Relaxation rate of a kinetically constrained three-state chain

In equilibrium the sites of an infinite chain independently hold 0, 1 or 2, with probabilities 1/4, 1/2 and 1/4. Site i is redrawn at rate 1 in the surroundings 0·0, 0·1, 2·1 and at rate 2 in the surroundings 0·2, 1·0, 1·1, 1·2, 2·2 (the dot is site i), and is frozen otherwise. Bound the generator's gap Δ.

All bounds are rounded outwards (lower ones down, upper ones up). The percentage width comes from the printed bounds, as does the percentage after “at least”, which is rounded down.

Minus the generator is H = Σhᵢ, where hᵢ = g(1 − average over site i), and the rate g depends on the context, which is written with a dot for that site. A site with 1 on its right is always mobile, so that string can spread to free any site, and only constants are invariant.

On 2 free sites (in parentheses) between fixed ones, the slowest blocks of H are
2(00,01,02,10,11,12,21,22)0: [[3,−2,−1,0,0,0,0,0], [−1,5,−1,0,−2,0,−1,0], [−1,−2,9,0,0,−4,0,−2], [0,0,0,6,−4,−2,0,0], [0,−1,0,−2,6,−2,−1,0], [0,0,−2,−2,−4,10,0,−2], [0,−1,0,0,−2,0,3,0], [0,0,−2,0,0,−4,0,6]]/4, characteristic polynomial x(32x⁷ − 384x⁶ + 1872x⁵ − 4788x⁴ + 6913x³ − 5619x² + 2378x − 405), eigenvalues 0, 0.584, 0.693, 1.12, 1.47, …
2(00,01,02,10,11,12,20,21,22)1: [[3,−2,−1,0,0,0,0,0,0], [−1,5,−1,0,−2,0,0,−1,0], [−1,−2,9,0,0,−4,0,0,−2], [0,0,0,6,−4,−2,0,0,0], [0,−1,0,−2,6,−2,0,−1,0], [0,0,−2,−2,−4,10,0,0,−2], [0,0,0,0,0,0,3,−2,−1], [0,−1,0,0,−2,0,−1,5,−1], [0,0,−2,0,0,−4,−1,−2,9]]/4, characteristic polynomial x(2x³ − 10x² + 14x − 5)(8x⁵ − 72x⁴ + 240x³ − 370x² + 263x − 68), eigenvalues 0, 0.548, 0.613, 1.25, 1.41, …

A short certificate, checked exactly, is M = 0.5{h₁,h₂} + 0.5{h₂,h₃} + {h₁,h₃} + ΣᵢΣ_P aᵢ(P) g(P) Pᵢ ≥ 0, where h = Σg(P) P, with one projector P for each context:
context | g | a₁, a₂, a₃ | g − Σa
0·0 | 1 | −0.15, 0.33, 0.17 | 0.65
0·1 | 1 | 0.05, 0.1, 0.2 | 0.65
0·2 | 2 | 0.58, 0.4, 0.37 | 0.65
1·0 | 2 | −0.3, 1, 0.65 | 0.65
1·1 | 2 | 0.3, 0.4, 0.65 | 0.65
1·2 | 2 | 0.6, 0.3, 0.45 | 0.65
2·1 | 1 | 0.42, 0.5, −0.57 | 0.65
2·2 | 2 | 0.65, 1.05, −0.35 | 0.65
The anticommutators have total weight 1 at each distance up to 2, as in H², and farther terms commute and have products ≥ 0. So the translates of M add up to at most H² − 0.65H, and Δ ≥ 0.65.

Upper bounds. A test function Σₓe^(ikx)uₓ gives Δ ≤ f/S, its Dirichlet form over its variance, per site. Below, [w] is 1 where the string w occurs and 0 elsewhere. For u = [0] at k = 0, f sums probability × rate × |change|² over one direction of each move that contributes: 0(1→0)0 1/32 × 1/4 × 1; 0(1→0)1 1/16 × 1/4 × 1; 0(1→0)2 1/32 × 1/2 × 1; 0(2→0)0 1/64 × 1/4 × 1; 0(2→0)1 1/32 × 1/4 × 1; 0(2→0)2 1/64 × 1/2 × 1; 1(1→0) 1/4 × 1/2 × 1; 1(2→0) 1/8 × 1/2 × 1; 2(1→0)1 1/16 × 1/4 × 1; 2(1→0)2 1/32 × 1/2 × 1; 2(2→0)1 1/32 × 1/4 × 1; 2(2→0)2 1/64 × 1/2 × 1. S is the Fourier sum of the covariances at all distances. The best few distinct bounds from each length of string, with k the best multiple of π/2 or π/3 for each u:
u | mean | covariance at distance 0, 1, … | k | S | f | Δ ≤
[0] | 1/4 | 3/16 | 0 | 3/16 | 75/256 | 25/16
[20] | 1/16 | 15/256, −1/256 | π | 17/256 | 27/256 | 27/17
[21] | 1/8 | 7/64, −1/64 | π | 9/64 | 15/64 | 5/3
[200] | 1/64 | 63/4096, −1/4096, −1/4096 | 2π/3 | 65/4096 | 121/4096 | 121/65
[220] | 1/64 | 63/4096, −1/4096, −1/4096 | π | 63/4096 | 35/1024 | 20/9
Optimizing u on 1, 2, 3, 4, 5 sites (2, 6, 18, 54, 162 parameters, 0.1 s) gives Δ ≤ 25/16, 1.26, 1.083, 1.0533, 1.0520 at k = 0, π, π, π, π.

Lower bounds. Let εₘ be the least nonzero level of m consecutive terms with the worst fixed boundary. Terms more than 1 apart commute, so their products are ≥ 0, and ‖h‖ ≤ 2. Squaring the block and adding its translates, as Knabe did, then gives Δ ≥ (mεₘ − 2)/(m − 1). Gosset and Mozgunov's weights j(m + 1 − j) on the terms give (35/32)(ε₅ − 2/7) at m = 5. More flexibly, a semidefinite program makes Σᵢⱼhᵢhⱼ/(m − |i − j|) − γΣhᵢ/m + Y⊗1 − 1⊗Y ≥ 0 on the block, where Y acts on the excited states of m − 1 terms, within each class of strings that they connect. Over all translates Y cancels and only distant products are missing, so H² ≥ γH and Δ ≥ γ.
m | largest matrix | εₘ ≥ | that boundary | Knabe | Gosset–Mozgunov | unknowns in Y | γ | seconds
2 | 9 | 0.5483 | 2…1 | none | none | 24 | 0.349 | 0.03
3 | 27 | 0.4104 | 2…0 | none | none | 316 | 0.896 | 0.1
4 | 81 | 0.4475 | 2…0 | none | 0.0565 | 3159 | 1.0496 | 7
5 | 243 | 0.4486 | 2…0 | 0.0607 | 0.178 | – | not run | 0.2

What mattered at m = 3. Each version of that inequality is limited by a worst block state (uncertified), whose products at distance 0, 1, … add up to about the best γ, in units of its energy. With Y = 0 it has 25, 49, 26% of its energy on successive terms, whereas Y forces equal shares.
version | % of its energy in the leading contexts | products by distance | γ
Y = 0 | 2·1: 28, 1·0: 26, 0·0: 22, 2·2: 20, the rest: 4 | 1.486, −1.553, 0.004 | none
no products beyond distance 1 | 1·0: 26, 0·0: 16, 0·1: 13, 2·1: 13, the rest: 32 | 1.579, −0.939 | 0.640
full | 0·1: 25, 0·0: 17, 1·0: 15, 2·1: 14, the rest: 29 | 1.436, −0.666, 0.127 | 0.896

So 1.0496 ≤ Δ ≤ 1.0520, a width of 0.23% of the upper bound. The level ε₅ ≤ 0.4487, with 23, 49, 27, 1, ≈0% of its energy on successive terms, lies at least 57% below Δ: the ends put it inside the bulk gap.